H₂⁺ at a bond length of 1 in a spheroidal cavity: a lower bound from the local energy, built term by term

An electron moves around two fixed nuclei on the z axis: A, of charge 1, at z = −0.5, and B, of charge 1, at z = 0.5. Its distances are a from A and b from B. A hard wall confines it to a + b ≤ 3. E is the ground-state energy. In atomic units, without the constant Coulomb energy between A and B,
  H = −∇²/2 + V, with V = −1/a − 1/b.
A large variational calculation gives E ≈ −0.69280 (computed). The task is to prove a lower bound without a basis set.

Use the prolate spheroidal coordinates λ = a + b and μ = a − b, and let p = λ² − μ², so that 1 ≤ λ ≤ 3, −1 ≤ μ ≤ 1 and V = −4λ/p. The lowest state is unique and has no nodes, so it is a function of λ and μ that is even in μ. With Δ = ∇²,
  |∇λ|² = 4(λ² − 1)/p, |∇μ|² = 4(1 − μ²)/p, ∇λ·∇μ = 0, Δλ = 8λ/p, Δμ = −8μ/p.

The local energy of φ = exp(−S) is
  W = Hφ/φ = V + ΔS/2 − |∇S|²/2.
For any state ψ of this form, integration by parts gives ⟨ψ|H − W|ψ⟩ = ∫|∇ψ − ψ∇φ/φ|²/2 ≥ 0, so E ≥ inf W (Barta's inequality). Here S must be finite inside the region. It may have cusps, but no kink across a surface, which would add a delta function to W. W is concave in the coefficients of S, so optimizing them is a convex problem with one constraint for each configuration, and only a few constraints are active. Adding a multiple of f to S changes W at the rate Δf/2 − ∇S·∇f. It can raise the best bound by at most its coefficient times the sum of these rates, weighted by the active constraints' Lagrange multipliers. Limits are for ε → 0⁺. Where W diverges, the constraint is that its leading coefficient is not negative, and the rates are those of that coefficient. The rates use the printed coefficients. Multipliers and optimized values are only computed. The multipliers add up to 1, apart from those where W diverges, and negligible ones are left out. “Proved” means that W ≥ the bound, with its denominators cleared, was verified rigorously for all configurations by Bernstein subdivision. Proved bounds are rounded down, and the gaps and their percentages come from the bounds and E as printed.

Start with S = αλ + β ln(3 − λ), for which
  W = 4(α − 1)λ/p − 4βλ/(p(3 − λ)) − 2β(λ² − 1)/(p(3 − λ)²) − 2(α − β/(3 − λ))²(λ² − 1)/p.
With β = −0.8 and α = 0.6, E ≥ −1.26 is proved, which leaves a gap of 0.57 to the computed E.
At the optimum, the active constraints are:
  (1) λ = 2.19, μ = 1 (on the axis, 0.60 from B): multiplier 1
  (2) λ = 1 + ε, μ = 1 (at B): εW → 2α − β − 2, multiplier 2.1
Constraint (1) lies on μ = 1, where
  W = −4βλ/((3 − λ)(λ² − 1)) − 2β/(3 − λ)² + 4(α − 1)λ/(λ² − 1) − 2(α − β/(3 − λ))².

Each new term comes from a scan of simple ones, with constants sized from the variational wave function. Every candidate in turn is added, with all the coefficients roughly optimized, and one is picked by how much of the gap it closes, with a penalty for a long Δf. The other candidates shown are sampled afterwards, favouring those that gain, but leaving out any that beat it or nearly tie. Pairs of the candidates shown are tried too, though some may be skipped. A pair is kept only if it looks clearly better than those tried that include the term picked and have no tiny coefficient. The search also tries dropping a term that it added earlier, or changing any constant in it. These tries are reported only when they are adopted.

Round 1. About 40 candidates are tried for a term γf, including these:
  f = μ²/(1 + μ²), Δf = (8(1 − 3μ²)/(1 + μ²) + 8(7μ⁴ − 5μ²)/(1 + μ²)² + 32(μ⁴ − μ⁶)/(1 + μ²)³)/p.
  f = μ²/λ, Δf = 8(1/λ − μ²/λ³ − 3μ²/λ)/p.
  f = μ⁶, Δf = 24(5μ⁴ − 7μ⁶)/p.
  f = μ², Δf = 8(1 − 3μ²)/p.
  f = ln(λ² + μ²), Δf = 8(2 + λ² + μ²)/(λ² + μ²)².
Two more from the sample are left out, because their weighted sums of rates are unreliable.
With all the coefficients optimized again:
  f | rates at (1), (2) | weighted sum | best γ | bound
  μ²/(1 + μ²) | −0.53, −1 | −2.6 | −0.15 | −0.88
  μ²/λ | 0.26, −6 | −12 | −0.087 | −0.81
  μ⁶ | −6.3, −12 | −32 | −0.021 | −0.91
  μ² | −2.1, −4 | −11 | −0.059 | −0.71
  ln(λ² + μ²) | −3.9, 0 | −3.9 | −0.082 | −0.96
Keep μ², so that S = αλ + β ln(3 − λ) + γμ².
With γ = −0.06, β = −0.99 and α = 0.401, E ≥ −0.7073 is proved, which leaves a gap of 0.015.
At the optimum, the active constraints are:
  (1) λ = 1.44, μ = 0.59 (0.43 from B): multiplier 0.92
  (2) λ = 2.62, μ = 0.59 (1.0 from B): multiplier 0.08

Round 2. About 35 candidates are tried for a term δf, including these:
  f = ln(0.5 + λ), Δf = (8λ/(0.5 + λ) − 4(λ² − 1)/(0.5 + λ)²)/p.
  f = λ², Δf = 8(3λ² − 1)/p.
  f = λ/(0.5 + λ), Δf = 16(2 + λ)/((1 + 2λ)³(λ² − μ²)).
  f = μ²/λ.
With all the coefficients optimized again:
  f | rates at (1), (2) | weighted sum | best δ | bound
  ln(0.5 + λ) | 0.061, −3.1 | −0.19 | −0.042 | −0.7022
  λ² | 4.7, −45 | 0.72 | 0.0033 | −0.7051
  λ/(0.5 + λ) | −0.069, −0.53 | −0.11 | −0.090 | −0.7005
  μ²/λ | 0.18, 0.54 | 0.21 | 0.0092 | −0.7054
Keep λ/(0.5 + λ), so that S = αλ + β ln(3 − λ) + γμ² + δλ/(0.5 + λ).
With δ = −0.09, γ = −0.059, β = −0.98 and α = 0.4158, E ≥ −0.7006 is proved, which leaves a gap of 0.0078.
At the optimum, the active constraints are:
  (1) λ = 1.28, μ = 0.59 (0.35 from B): multiplier 0.71
  (2) λ = 2.38, μ = 0.6 (0.89 from B): multiplier 0.29

Round 3. About 25 candidates are tried for a term ηf, including these:
  f = μ⁴, Δf = 16(3μ² − 5μ⁴)/p.
  f = ln(3 − μ²), Δf = (8(3μ² − 1)/(3 − μ²) + 16(μ⁴ − μ²)/(3 − μ²)²)/p.
  f = μ²/λ.
  f = λ⁴, Δf = 16(5λ⁴ − 3λ²)/p.
With all the coefficients optimized again:
  f | rates at (1), (2) | weighted sum | best η | bound
  μ⁴ | 2.8, 0.68 | 2.2 | 0.00069 | −0.6990
  ln(3 − μ²) | −0.21, −0.043 | −0.16 | −0.0083 | −0.6993
  μ²/λ | −0.084, 0.42 | 0.062 | no gain (meaning under about 1% of what is left to gain)
  λ⁴ | 37, −160 | −20 | −0.00030 | −0.6946
Keep λ⁴, so that S = αλ + β ln(3 − λ) + γμ² + δλ/(0.5 + λ) + ηλ⁴.
With η = −0.0003, δ = −0.1055, γ = −0.0586, β = −1 and α = 0.4104, E ≥ −0.69466 is proved, which leaves a gap of 0.0019.
At the optimum, the active constraints are:
  (1) λ = 1.48, μ = 0.59 (0.45 from B): multiplier 0.7
  (2) λ = 2.38, μ = 0.59 (0.90 from B): multiplier 0.19
  (3) λ = 1, μ = 0.59 (between A and B, 0.21 from B): multiplier 0.11
  (4) λ = 3 − ε, μ = 0 (at the wall, in the midplane): ε²W → −16β²/9 − 16β/9, multiplier 0.12
Constraint (3) lies on λ = 1, where
  W = 4γ − 8γ²μ² + 2(18α − 9β + 4δ + 72η − 18)/(9(1 − μ²)) − 8γμ²/(1 − μ²).

Round 4. About 25 candidates are tried for a term ζf, including these:
  f = ln(3 + λ² − μ²), Δf = (16(λ² − μ² − λ⁴ + μ⁴)/(3 + λ² − μ²)² − 8(2 − 3λ² − 3μ²)/(3 + λ² − μ²))/p.
  f = λμ², Δf = 8(λ − 2λμ²)/p.
  f = ln(1 + μ²), Δf = (8(1 − 3μ²)/(1 + μ²) + 16(μ⁴ − μ²)/(1 + μ²)²)/p.
  f = ln(1 + λ² − μ²), Δf = (16(λ² − μ² − λ⁴ + μ⁴)/(1 + λ² − μ²)² − 8(2 − 3λ² − 3μ²)/(1 + λ² − μ²))/p.
  f = μ⁴.
With all the coefficients optimized again:
  f | rates at (1), (2), (3), (4) | weighted sum | best ζ | bound
  ln(3 + λ² − μ²) | 0.309, −3.15, 3.14, 0 | −0.037 | −0.0035 | −0.69455
  λμ² | 0.20, −1.8, 2.2, 0 | 0.04 | no gain
  ln(1 + μ²) | −0.53, −0.18, −1.5, 0 | −0.57 | −0.0023 | −0.69353
  ln(1 + λ² − μ²) | −0.10, −4.4, 6.4, 0 | −0.20 | −0.0014 | −0.69446
  μ⁴ | 2.0, 0.69, 5.6, 0 | 2.1 | 0.00067 | −0.69322
Keep μ⁴, so that S = αλ + β ln(3 − λ) + γμ² + δλ/(0.5 + λ) + ηλ⁴ + ζμ⁴.
With ζ = 0.00068, η = −0.0003, δ = −0.1069, γ = −0.058674, β = −0.99998 and α = 0.410338, E ≥ −0.69324 is proved, which leaves a gap of 0.00044.

In all, S = 0.410338λ − 0.99998 ln(3 − λ) − 0.058674μ² − 0.1069λ/(0.5 + λ) − 0.0003λ⁴ + 0.00068μ⁴
gives E ≥ −0.69324. The gap is 0.078% of the first one. Optimized, all the terms give −0.69322, and leaving out one that was added earlier would give:
  without μ²: −0.821
  without λ/(0.5 + λ): −0.7050
  without λ⁴: −0.6990